Which excitation classes a density-matrix bound needs: nitrobenzene (C₆H₅NO₂), (10e, 9o)

The model geometry is planar C2v, with these bond lengths in Å: each N–O 1.21; C1–N 1.44; C1–C2, C1–C6 1.39; C2–C3, C5–C6 1.38; C3–C4, C4–C5 1.39; C2–H1, C6–H5 1.08; C3–H2, C5–H4 1.08; C4–H3 1.08. Angles: C2–C1–N 119°, O1–N–C1 118°, C3–C2–C1 119°, H1–C2–C1 119°, H2–C3–C2 120°. H is the Coulomb Hamiltonian of 10 electrons in the 9 natural orbitals of a ¹A₁ CASSCF/6-31G solution, with 27 inner orbitals (16 a₁, 11 b₂) kept full. This finite model is defined by its integrals in double precision, and its lower bounds say nothing about the continuum.

Orbitals (C2v labels; main atomic weights):
1 (b₁): π(N–O); N 2p 60%, O 2p 38%
2 (b₁): π(C–C); C2/C6 2p 33%, C3/C5 2p 32%, C1 2p 18%
3 (a₂): π(C2–C3, C5–C6); C2/C6 2p 51%, C3/C5 2p 49%
4 (b₁): π(C–C); C1 2p 33%, C4 2p 33%, C3/C5 2p 18%
5 (a₂): nonbonding π; O 2p 100%
6 (b₁): π*(N–O); O 2p 51%, N 2p 30%
7 (a₂): π*(C2–C3, C5–C6); C3/C5 2p 51%, C2/C6 2p 49%
8 (b₁): π*(C–N, C–C); C4 2p 30%, C1 2p 27%, C3/C5 2p 16%
9 (b₁): π*(C–C); C1/C3/C5 2p 49%, C2/C6 2p 34%

The determinant Φ with occupations |222220000⟩ lies at −433.9652 hartree. E is H's lowest singlet eigenvalue, in millihartree (mEh) from there, and −E will be called the correlation energy. If operators are sorted by whether each index is filled or empty in Φ, which classes tighten the lower bound?

Energy bounds are rounded outwards (lower ones down, upper ones up). The gaps and percentages that follow come from the printed numbers.

⟨H⟩ is linear in the one- and two-electron density matrices (the moments), so its minimum under conditions that every state obeys is a lower bound, here certified in interval arithmetic. The minimizing moments are called the optimum. With annihilators a, occupations n = a†a and their total N, ⟨B†B⟩ ≥ 0 for any linear combination B of monomials aa (D), a†a† (Q) or a†a (G). For aaa (T1) or a†aa (T2), the three-electron terms cancel in ⟨B†B + BB†⟩ ≥ 0. The moments are spin-invariant, and obey the sum rules ⟨X(N − 10)⟩ = ⟨XS_z⟩ = 0 for X = 1 or a†a.

Full CI (2,688 ¹A₁ functions) gives a state Ψ with the leading weights |222220000⟩ 0.813, |222202000⟩ 0.052, |221120110⟩ 0.023, |220220200⟩ 0.020, |222020020⟩ 0.013, |211220101⟩ 0.012 and occupations 1.987, 1.958, 1.898, 1.897, 1.859, 0.164, 0.103, 0.096, 0.039. Ψ proves E ≤ −140.647 and is numerically exact, so a lower bound's gap to that is its own slack. DQG gives E ≥ −158.16 in 0.6 s, a gap of 17.513 mEh, or 12% of the correlation energy.

Write o for an annihilator on the filled orbitals 1, 2, 3, 4 and 5, and v for one on the empty 6, 7, 8 and 9. The column Φ has ⟨B†B⟩, or ⟨B†B + BB†⟩, in Φ for a monomial B on distinct spin orbitals. Moments are uncertified. Barring one class of monomials from the B of DQG gives:
class | monomials | Φ | E ≥ without it | factor on the gap
oo (D) | C(10,2) = 45 | 1 | −162.5 | ×1.25
ov (D) | 10×8 = 80 | 0 | −161.0 | ×1.16
vv (D) | C(8,2) = 28 | 0 | −162.7 | ×1.26
o†o† (Q) | C(10,2) = 45 | 0 | −180.4 | ×2.27
o†v† (Q) | 10×8 = 80 | 0 | −170.6 | ×1.71
v†v† (Q) | C(8,2) = 28 | 1 | −177.5 | ×2.10
o†o (G) | 10×10 = 100 | 0 | −452 | ×17.8
o†v (G) | 10×8 = 80 | 0 | −324.6 | ×10.5
v†o (G) | 8×10 = 80 | 1 | −286.8 | ×8.35
v†v (G) | 8×8 = 64 | 0 | −520 | ×21.7

Without vv, the optimum violates D, for example on orbitals 3 [π(C2–C3, C5–C6)], 4 [π(C–C)] and 8 [π*(C–N, C–C)]. Take B₁ = a₃↓a₃↑, B₂ = a₄↓a₄↑ and B₃ = a₈↓a₈↑.
rounded mean of | Ψ | optimum
B₁†B₁ = n₃↑n₃↓ | 0.925 | 0.928
B₂†B₂ = n₄↑n₄↓ | 0.924 | 0.926
B₃†B₃ = n₈↑n₈↓ | 0.019 | 0.019
B₁†B₂ = a†₃↑a†₃↓a₄↓a₄↑ | 0.010 | 0.029
B₁†B₃ = a†₃↑a†₃↓a₈↓a₈↑ | −0.026 | −0.075
B₂†B₃ = a†₄↑a†₄↓a₈↓a₈↑ | −0.120 | −0.133
For B = B₁ + B₂ + 9B₃, the last column gives ⟨B†B⟩ = 0.928 + 0.926 + 81×0.019 + 2×0.029 − 18×0.075 − 18×0.133 = −0.293, against 0.780 in Ψ.

Without o†o†, the optimum violates Q, for example on orbitals 1 [π(N–O)], 5 [nonbonding π] and 6 [π*(N–O)]. Take B₁ = a†₆↑a†₆↓, B₂ = a†₅↑a†₅↓ and B₃ = a†₁↑a†₁↓.
rounded mean of | Ψ | optimum
B₁†B₁ = (1−n₆↑)(1−n₆↓) = 1 − n₆↑ − n₆↓ + n₆↑n₆↓ | 0.902 | 0.849
B₂†B₂ = (1−n₅↑)(1−n₅↓) = 1 − n₅↑ − n₅↓ + n₅↑n₅↓ | 0.070 | 0.052
B₃†B₃ = (1−n₁↑)(1−n₁↓) = 1 − n₁↑ − n₁↓ + n₁↑n₁↓ | 0.006 | −0.002
B₁†B₂ = a₆↓a₆↑a†₅↑a†₅↓ = a†₅↑a†₅↓a₆↓a₆↑ | −0.231 | −0.245
B₁†B₃ = a₆↓a₆↑a†₁↑a†₁↓ = a†₁↑a†₁↓a₆↓a₆↑ | −0.060 | −0.117
B₂†B₃ = a₅↓a₅↑a†₁↑a†₁↓ = a†₁↑a†₁↓a₅↓a₅↑ | 0.020 | −0.020
The last column's −0.002 for B₃ is already impossible, and the cross terms make it worse. For B = B₁ + 2B₂ + 2B₃, ⟨B†B⟩ = 0.849 + 4×0.052 − 4×0.002 − 4×0.245 − 4×0.117 − 8×0.020 = −0.559, against 0.202 in Ψ.

Without v†v, the optimum violates G, for example on orbitals 5 [nonbonding π], 6 [π*(N–O)], 7 [π*(C2–C3, C5–C6)] and 9 [π*(C–C)]. Take B₁ = a†₆↑a₉↓ and B₂ = a†₅↑a₇↓.
rounded mean of | Ψ | optimum
B₁†B₁ = (1−n₆↑)n₉↓ = n₉↓ − n₆↑n₉↓ | 0.016 | 0.114
B₂†B₂ = (1−n₅↑)n₇↓ = n₇↓ − n₅↑n₇↓ | 0.004 | 0.024
B₁†B₂ = a†₉↓a₆↑a†₅↑a₇↓ = −a†₅↑a†₉↓a₇↓a₆↑ | 0.000 | 0.167
In the last column the cross term's size exceeds the Cauchy–Schwarz limit √(0.114×0.024) = 0.052. For B = B₁ − B₂, ⟨B†B⟩ = 0.114 + 0.024 − 2×0.167 = −0.196, against 0.020 in Ψ.

Now add one three-index class to DQG. An eigenvalue is the least value of a condition's mean square over B with coefficients of norm 1, here at the DQG optimum (– if above −10⁻⁵).
class | monomials | Φ | eigenvalue | E ≥ | gap closed
ooo (T1) | C(10,3) = 120 | 1 | – | −158.16 | 0%
oov (T1) | C(10,2)×8 = 360 | 0 | −0.0090 | −155.70 | 14%
ovv (T1) | 10×C(8,2) = 280 | 0 | −0.010 | −155.31 | 16%
vvv (T1) | C(8,3) = 56 | 1 | – | −158.16 | 0%
o†oo (T2) | 10×C(10,2) = 450 | 0 | −0.0036 | −158.09 | 0.4%
o†ov (T2) | 10×10×8 = 800 | 0 | −0.017 | −154.48 | 21%
o†vv (T2) | 10×C(8,2) = 280 | 1 | – | −158.16 | 0%
v†oo (T2) | 8×C(10,2) = 360 | 1 | – | −158.16 | 0%
v†ov (T2) | 8×10×8 = 640 | 0 | −0.016 | −155.12 | 17%
v†vv (T2) | 8×C(8,2) = 224 | 0 | −0.0037 | −158.11 | 0.3%

Within o†ov, the DQG optimum violates T2, for example on orbitals 2, 4 [π(C–C)] and 7 [π*(C2–C3, C5–C6)]. For B = a†₄↓a₇↑a₂↑ (braces are anticommutators), {B†, B} = n₂↑(1−n₄↓)n₇↑ + (1−n₂↑)n₄↓(1−n₇↑) = n₄↓ − n₂↑n₄↓ + n₂↑n₇↑ − n₄↓n₇↑ has the mean 0.009 in Ψ, but −0.005 in that optimum. Alone, this inequality gives E ≥ −158.08, closing 0.5% of the gap.

Two classes in the same B also bring their cross terms. The best six of the 21 pairs within T1 or T2:
pair | their separate shares | E ≥ | gap closed
o†ov with v†ov | 21% and 17% | −150.84 | 42%
oov with ovv | 14% and 16% | −151.38 | 39%
o†ov with v†vv | 21% and 0.3% | −151.87 | 36%
o†oo with v†ov | 0.4% and 17% | −152.00 | 35%
ooo with ovv | 0% and 16% | −152.44 | 33%
o†ov with v†oo | 21% and 0% | −152.54 | 32%

Across o†ov and v†ov, the DQG optimum violates T2, for example on orbitals 5 [nonbonding π], 6 [π*(N–O)], 7 [π*(C2–C3, C5–C6)] and 8 [π*(C–N, C–C)]. Take B₁ = a†₇↓a₈↑a₅↑, B₂ = a†₇↓a₆↑a₅↑ and B₃ = a†₅↓a₈↑a₅↑.
rounded mean of | Ψ | DQG
{B₁†, B₁} = n₅↑(1−n₇↓)n₈↑ + (1−n₅↑)n₇↓(1−n₈↑) = n₇↓ − n₅↑n₇↓ + n₅↑n₈↑ − n₇↓n₈↑ | 0.0326 | 0.0375
{B₂†, B₂} = n₅↑n₆↑(1−n₇↓) + (1−n₅↑)(1−n₆↑)n₇↓ | 0.0139 | 0.0135
{B₃†, B₃} = n₅↑(1−n₅↓)n₈↑ + (1−n₅↑)n₅↓(1−n₈↑) | 0.0003 | 0.0012
{B₁†, B₂} = [n₅↑(1−n₇↓) − (1−n₅↑)n₇↓]a†₈↑a₆↑ = (n₅↑ − n₇↓)a†₈↑a₆↑ | 0.0136 | 0.0210
{B₁†, B₃} = −[n₅↑n₈↑ − (1−n₅↑)(1−n₈↑)]a†₅↓a₇↓ = (1 − n₅↑ − n₈↑)a†₅↓a₇↓ | −0.0001 | −0.0012
{B₂†, B₃} = −[n₅↑ + (1−n₅↑)]a†₅↓a†₆↑a₈↑a₇↓ = −a†₅↓a†₆↑a₈↑a₇↓ | −0.0001 | −0.0036
For B = B₁ − 2B₂ − 2B₃, the last column gives ⟨B†B + BB†⟩ = 0.0375 + 4×0.0135 + 4×0.0012 − 4×0.0210 + 4×0.0012 − 8×0.0036 = −0.0117, against 0.0346 in Ψ. Alone, this 3×3 block gains next to nothing.

Across oov and ovv, the DQG optimum violates T1, for example on orbitals 2 [π(C–C)], 5 [nonbonding π], 6 [π*(N–O)], 7 [π*(C2–C3, C5–C6)], 8 [π*(C–N, C–C)] and 9 [π*(C–C)]. Take B₁ = a₈↑a₅↑a₂↓, B₂ = a₆↑a₅↑a₂↓ and B₃ = a₉↑a₇↑a₂↓.
rounded mean of | Ψ | DQG
{B₁†, B₁} = n₂↓n₅↑n₈↑ + (1−n₂↓)(1−n₅↑)(1−n₈↑) = 1 − n₂↓ − n₅↑ − n₈↑ + n₂↓n₅↑ + n₂↓n₈↑ + n₅↑n₈↑ | 0.0362 | 0.0300
{B₂†, B₂} = n₂↓n₅↑n₆↑ + (1−n₂↓)(1−n₅↑)(1−n₆↑) | 0.0158 | 0.0165
{B₃†, B₃} = n₂↓n₇↑n₉↑ + (1−n₂↓)(1−n₇↑)(1−n₉↑) | 0.0059 | 0.0051
{B₁†, B₂} = [n₂↓n₅↑ − (1−n₂↓)(1−n₅↑)]a†₈↑a₆↑ = −(1 − n₂↓ − n₅↑)a†₈↑a₆↑ | 0.0162 | 0.0201
{B₁†, B₃} = [n₂↓ + (1−n₂↓)]a†₅↑a†₈↑a₉↑a₇↑ = a†₅↑a†₈↑a₉↑a₇↑ | 0.0001 | 0.0013
{B₂†, B₃} = [n₂↓ + (1−n₂↓)]a†₅↑a†₆↑a₉↑a₇↑ = a†₅↑a†₆↑a₉↑a₇↑ | 0.0000 | −0.0058
For B = B₁ − 2B₂ − 2B₃, the last column gives ⟨B†B + BB†⟩ = 0.0300 + 4×0.0165 + 4×0.0051 − 4×0.0201 − 4×0.0013 − 8×0.0058 = −0.0156, against 0.0578 in Ψ. Alone, this 3×3 block gains next to nothing.

From the best pair, classes are added according to the eigenvalue that they expose at the last optimum.
added | eigenvalue | spin-adapted operators | E ≥ | gap over −E | DQG gap closed | seconds
o†ov, v†ov | −0.018 | 540 | −150.84 | 7.2% | 42% | 3.6
v†oo | −0.0065 | 680 | −148.43 | 5.5% | 56% | 3.7
v†vv | −0.0068 | 768 | −144.03 | 2.4% | 81% | 5.1
o†oo | −0.0014 | 943 | −142.365 | 1.2% | 90% | 8.2
o†vv | −0.00060 | 1053 | −141.416 | 0.55% | 96% | 12
ooo, oov, ovv, vvv | not calculated | 1377 | −141.415 | 0.55% | 96% | 15

With 39% of the operators, o†ov and v†ov bring 44% of what all of T1 and T2 bring.